A lower bound from overlapping impurity models for [16]annulene in the Hubbard model

The molecule is C₁₆H₁₆, with the SMILES C1=CC=CC=CC=CC=CC=CC=CC=C1. Its 16 carbons, numbered in that order, have one π orbital each, and the 16 bonds are 1–2–…–16 and 1–16. The Hamiltonian is H = −t Σ hᵢⱼ + U Σ nᵢ↑nᵢ↓, where hᵢⱼ = Σσ (c†ᵢσ cⱼσ + h.c.) hops along a bond. Here t = 1 and U = 3, so energies are in units of t.

We bound E₀, the lowest energy of this finite lattice model with 16 π electrons, by writing H as small impurity models plus free electrons.

Bounds are rounded outwards (lower ones down, upper ones up). Gaps and their percentages come from the printed numbers.

The Hückel levels are ±2, ±1.848 (twice), ±1.414 (twice), ±0.765 (twice) and 0 (twice), so 16 free electrons leave an open shell, with two in the two orbitals at 0. The best determinant found, which breaks spin symmetry with |n↑ − n↓| up to 0.62, gives −9.521 and a matrix-product state of bond dimension 320 gives E₀ ≤ −11.058. The difference, 1.537, serves as the correlation energy.

Let P be the spin-summed density matrix of free electrons at a temperature τ. For τ = 0.7, the best of seven tried for single atoms, the chemical potential is 0.00 and the occupations, each rounded from its full value, are 1.89, 1.87 (×2), 1.77 (×2), 1.50 (×2), 1.00 (×2), 0.50 (×2), 0.23 (×2), 0.13 (×2) and 0.11. In P, atom i is tied to just one other orbital, its bath fᵢ ∝ Σ Pᵢⱼcⱼ over j ≠ i. Since 3n↑n↓ = 1.5(n − 1)² + 1.5(n − 1), we take from H, for each atom, the two-orbital piece 1.5(nᵢ − 1)² − vΣσ(c†ᵢσfᵢσ + h.c.), with fᵢ normalized. What remains has no interaction, and the lowest energies of all the parts add up to a lower bound, although the fᵢ overlap. A piece's lowest energy is 0.75 − √(0.5625 + 4v²). Below, fᵢ is row i of 100P, rounded and without its smallest entries, for the first of the equivalent atoms; v is tuned; and the slack is the piece's mean in the symmetry-averaged trial state less its bound.

atoms | fᵢ ∝ | v | energy ≥ | slack
1, 2, 3, 4, 5, 6, 7, 8, 9, 10, 11, 12, 13, 14, 15, 16 | 49c₂ + 49c₁₆ − 6c₄ − 6c₁₄ | 0.55 | −0.5814 | 0.113

The 16 pieces add up to at least −9.3024. H's one-body matrix less theirs has eigenvalues e = ±0.6450, ±0.4936 (twice), ±0.1887 (twice), ±0.0002 (twice) and 0 (twice), and the remainder is Σ e(n − 1) over those orbitals. With 16 electrons Σ e(n − 1) is at least −4.020, so E₀ ≥ −4.02 − 9.3024 = −13.3224. The 16 pieces' slacks add up to 1.808, which is 80% of the 2.2644 between this and the upper bound.

With P unrounded, τ sets how far the baths reach. A piece can also be a bond with its baths (orthogonalized to it and each other), any one-body terms and tuned shares of U. Each bound is found and verified in about 0.06 s for atoms and 0.1 s for bonds, and gaps are shares of the correlation energy.

τ | neighbours' share of Σ Pᵢⱼ², i ≠ j | E₀ ≥ from 16 atoms | gap | E₀ ≥ from 16 bonds | gap
0.1 | 90% | −13.983 | 190% | −13.003 | 127%
0.2 | 91% | −13.900 | 185% | −12.903 | 120%
0.3 | 93% | −13.712 | 173% | −12.656 | 104%
0.5 | 97% | −13.419 | 154% | −12.177 | 73%
0.7 | 99% | −13.338 | 148% | −11.916 | 56%
1 | 99.6% | −13.370 | 150% | −11.890 | 54%
2 | >99.9% | −13.514 | 160% | −12.085 | 67%

At τ = 1, the 16 connected triples with their baths (up to six orbitals, 2.9 s) give E₀ ≥ −11.563, a gap of 33%. Without baths, the bounds and gaps are −20.110 (589%) for atoms, −17.444 (415%) for bonds, −13.552 (162%) for triples and −12.089 (67%) for connected sets of four. At best, −11.563 ≤ E₀ ≤ −11.058. At other U, the best of those temperatures give:

U | best determinant | E₀ ≤ | τ | E₀ ≥ from atoms | gap | τ | E₀ ≥ from bonds | gap
0.5 | −18.147 | −18.212 | 0.1 | −18.817 | 931% | 0.3 | −18.608 | 609%
1 | −16.205 | −16.474 | 0.1 | −17.524 | 390% | 0.3 | −17.106 | 235%
2 | −12.498 | −13.459 | 0.5 | −15.235 | 185% | 0.7 | −14.224 | 80%
4 | −7.505 | −9.214 | 2 | −11.686 | 145% | 1 | −9.972 | 44%
8 | −3.937 | −5.264 | 2 | −7.389 | 160% | 2 | −5.809 | 41%